Moment hierarchy for the spin-1/2 XXZ model on a 1/6-depleted square lattice, J = (0.8, 1, 1, 1), Δ = 0.5

Spins 1/2 with Pauli matrices X, Y, Z sit on an infinite square lattice with 1/6 of its sites removed. Its 2D cell has ten sites (A1, A2, B1, B2, C1 to C4, D1, D2), and C4(1,0) is C4 shifted by (1,0) cells. Each cell's 16 bonds form four symmetry classes:
class 1, J₁ = 0.8: A1–C3, A1–C4(1,0), A2–C1, A2–C2(−1,0) (making three-site paths)
class 2, J₂ = 1: B1–D1, B1–D2(1,−1), B2–D1(0,1), B2–D2 (making chains)
class 3, J₃ = 1: B1–C1, B1–C2, B2–C3, B2–C4 (making three-site paths)
class 4, J₄ = 1: A1–C1, A1–C2, A2–C3, A2–C4 (making three-site paths)
H = Σ J (XᵢXⱼ + YᵢYⱼ + Δ ZᵢZⱼ) counts each bond once, with Δ = 0.5. Bound the ground-state energy per site, e.

Bounds and proved ranges are rounded outwards (lower ends down, upper ends up). Gaps and percentages come from the printed numbers.

Let t₁, t₂, t₃, t₄ be the means of ⟨XX + YY⟩ over each class and z₁, z₂, z₃, z₄ those of ⟨ZZ⟩ over each class. Then e = 0.32 t₁ + 0.4 t₂ + 0.4 t₃ + 0.4 t₄ + 0.16 z₁ + 0.2 z₂ + 0.2 z₃ + 0.2 z₄. Averaged over spin rotations about z, a bond has ⟨XX⟩ = ⟨YY⟩ = t/2. One bond splits into blocks with ZZ = −1 and 1, with levels −2, 1.2, 0.4 in class 1; −2.5, 1.5, 0.5 in classes 2, 3 and 4. Term by term, e ≥ −(2/5) × 2 − (6/5) × 2.5 = −3.8000.

Any state bounds e from above. These repeat a unit along the given cell vectors, perhaps with commuting or disjoint gates on top, so that interval arithmetic can evaluate them on the infinite lattice.
optimized unit | repeated by | e ≤
ten unentangled spins | (1,0) (0,1) | −1.52 + 10⁻⁶
ten spins with 16 commuting gates exp(−iθSᶻSᶻ), one a bond, in local axes | (1,0) (0,1) | −1.8444
one 11-site and one 9-site cluster | (1,0) (0,2) | −1.8049
one 10-site cluster joined by two 4-site gates | (1,0) (0,1) | −1.8820

The matrix ⟨P†Q⟩ over any list of operators is positive semidefinite in every state. A ground state averaged over symmetries keeps its energy, so entries can be equated under translations and 4 point operations, and many vanish or coincide by spin symmetries and time reversal. Optimizing over the remaining entries, or moments, is a semidefinite program, whose dual certificate is verified in interval arithmetic. Lists are centred on A1, B1, C1 and D1, with 1 included, and reach is the sum of an operator's sites' distances from the centre, in bonds. For example, with A1, C3, C1, C4(1,0) as sites 0 to 3, the matrix's real part includes
P \ Q | X₀ | X₁ | X₂ | iZ₀Y₂ | iZ₀Y₃
X₀ | 1 | (1/2)t₁ | (1/2)t₄ | (1/2)t₄ | (1/2)t₁
X₁ | (1/2)t₁ | 1 | ⟨X₁X₂⟩ | 0 | 0
X₂ | (1/2)t₄ | ⟨X₁X₂⟩ | 1 | −z₄ | 0
iZ₀Y₂ | (1/2)t₄ | 0 | −z₄ | 1 | ⟨Y₂Y₃⟩
iZ₀Y₃ | (1/2)t₁ | 0 | 0 | ⟨Y₂Y₃⟩ | 1

rung | operators added (how many at each centre) | moments | e ≥ | relative gap to −1.8820 | seconds
1 | X, Y, Z to reach 1 (15+15+12+9); H's own bond strings to reach 1 (12+12+9+6) | 30 | −2.1195 | 13% | <0.1
2 | X, Y, Z to reach 2 (30+30+33+27); H's own bond strings to reach 3 (36+30+36+24) | 345 | −2.1195 | 13% | <0.1
3 | other Pauli strings on bonds to reach 1 (24+24+18+12) | 345 | −2.0553 | 9.2% | 0.1
4 | products of spins two steps apart to reach 2 (99+99+90+63) | 1120 | −1.9880 | 5.6% | 0.6
5 | three-spin products to reach 2 (162+162+81+27) | 1120 | −1.9783 | 5.1% | 1
6 | X, Y, Z to reach 3 (60+66+54+51); other Pauli strings on bonds to reach 3 (72+60+72+48); three-spin products to reach 4 (459+351+378+189) | 4455 | −1.9484 | 3.5% | 20
Three-spin products live on connected triples.

Starting from rung 5's −1.9783, each group of operators is either dropped or extended by one shell, and the extensions' gains were used to choose rung 6:
operators | e ≥ if dropped | next reach (how many) | moments | e ≥ if extended
X, Y, Z | −1.9783 | 3 (60+66+54+51) | 1900 | −1.9664
H's own bond strings | −1.9796 | 5 (72+72+66+54) | 2205 | −1.9720
other Pauli strings on bonds | −1.9783 | 3 (72+60+72+48) | 1764 | −1.9698
products of spins two steps apart | −2.0329 | not run | – | –
three-spin products | −1.9880 | 3 (378+324+324+189) | 1764 | −1.9593
Dropping products of spins two steps apart costs most, 0.0546 or 57% of that rung's gap. Of the extensions that were run, that of three-spin products gains most, 0.019 or 20% of that rung's gap. Adding other Pauli strings on bonds gained 0.0642 at first, but none of that is lost by dropping them now.

Rung 6 raises the −3.8000 found by hand to −1.9484, with a separate certificate that isn't printed. So −1.9484 ≤ e ≤ −1.8820, which is 0.3620 to 0.4284 below the unentangled state's −1.52. Quantum Monte Carlo on 960 sites at temperature 1/10 gives an uncertified −1.8916 ± 0.0006, 86% of the way from the lower bound to the upper. Minimizing and maximizing a mean under rung 5 and e ≤ −1.8820 bounds it too.
symmetry-averaged mean | rung 6, uncertified | best trial state | proved range
t₁ | −1.044 | −0.985 | −1.359 to −0.551
t₂ | −1.174 | −1.120 | −1.334 to −0.772
t₃ | −1.111 | −1.080 | not run
t₄ | −1.209 | −1.189 | not run
z₁ | −0.227 | −0.213 | not run
z₂ | −0.301 | −0.298 | not run
z₃ | −0.268 | −0.267 | not run
z₄ | −0.331 | −0.322 | −0.627 to −0.015
XX on A1–A2 (2 steps) | 0.399 | not run | 0.078 to 0.612
XX on A1–B1 (2 steps) | 0.406 | not run | 0.111 to 0.591
XX on A1–C4 (3 steps) | −0.399 | not run | −0.697 to 0.144
XX on A1–D1 (3 steps) | −0.414 | not run | not run
XX on A1–A1(1,0) (4 steps) | 0.384 | not run | not run

At other values of Δ, rung 5 and a state with commuting gates, its repeating unit and angles chosen afresh for each row, give these bounds, beside some of the rung's uncertified means:
Δ | e ≥ | e ≤ | relative gap | z₁ | z₂ | z₃ | z₄ | XX on A1–A2
−0.1 | −1.7420 | −1.6487 | 5.7% | −0.18 | −0.25 | −0.20 | −0.25 | 0.48
0.1 | −1.8130 | −1.7070 | 6.2% | −0.20 | −0.27 | −0.22 | −0.28 | 0.46
0.3 | −1.8917 | −1.7727 | 6.7% | −0.22 | −0.29 | −0.25 | −0.31 | 0.43
0.7 | −2.0744 | −1.9208 | 8.0% | −0.28 | −0.34 | −0.32 | −0.39 | 0.37
0.9 | −2.1885 | −2.0011 | 9.4% | −0.38 | −0.44 | −0.42 | −0.48 | 0.31
1.3 | −2.5420 | −2.4101 | 5.5% | −0.68 | −0.73 | −0.69 | −0.74 | 0.17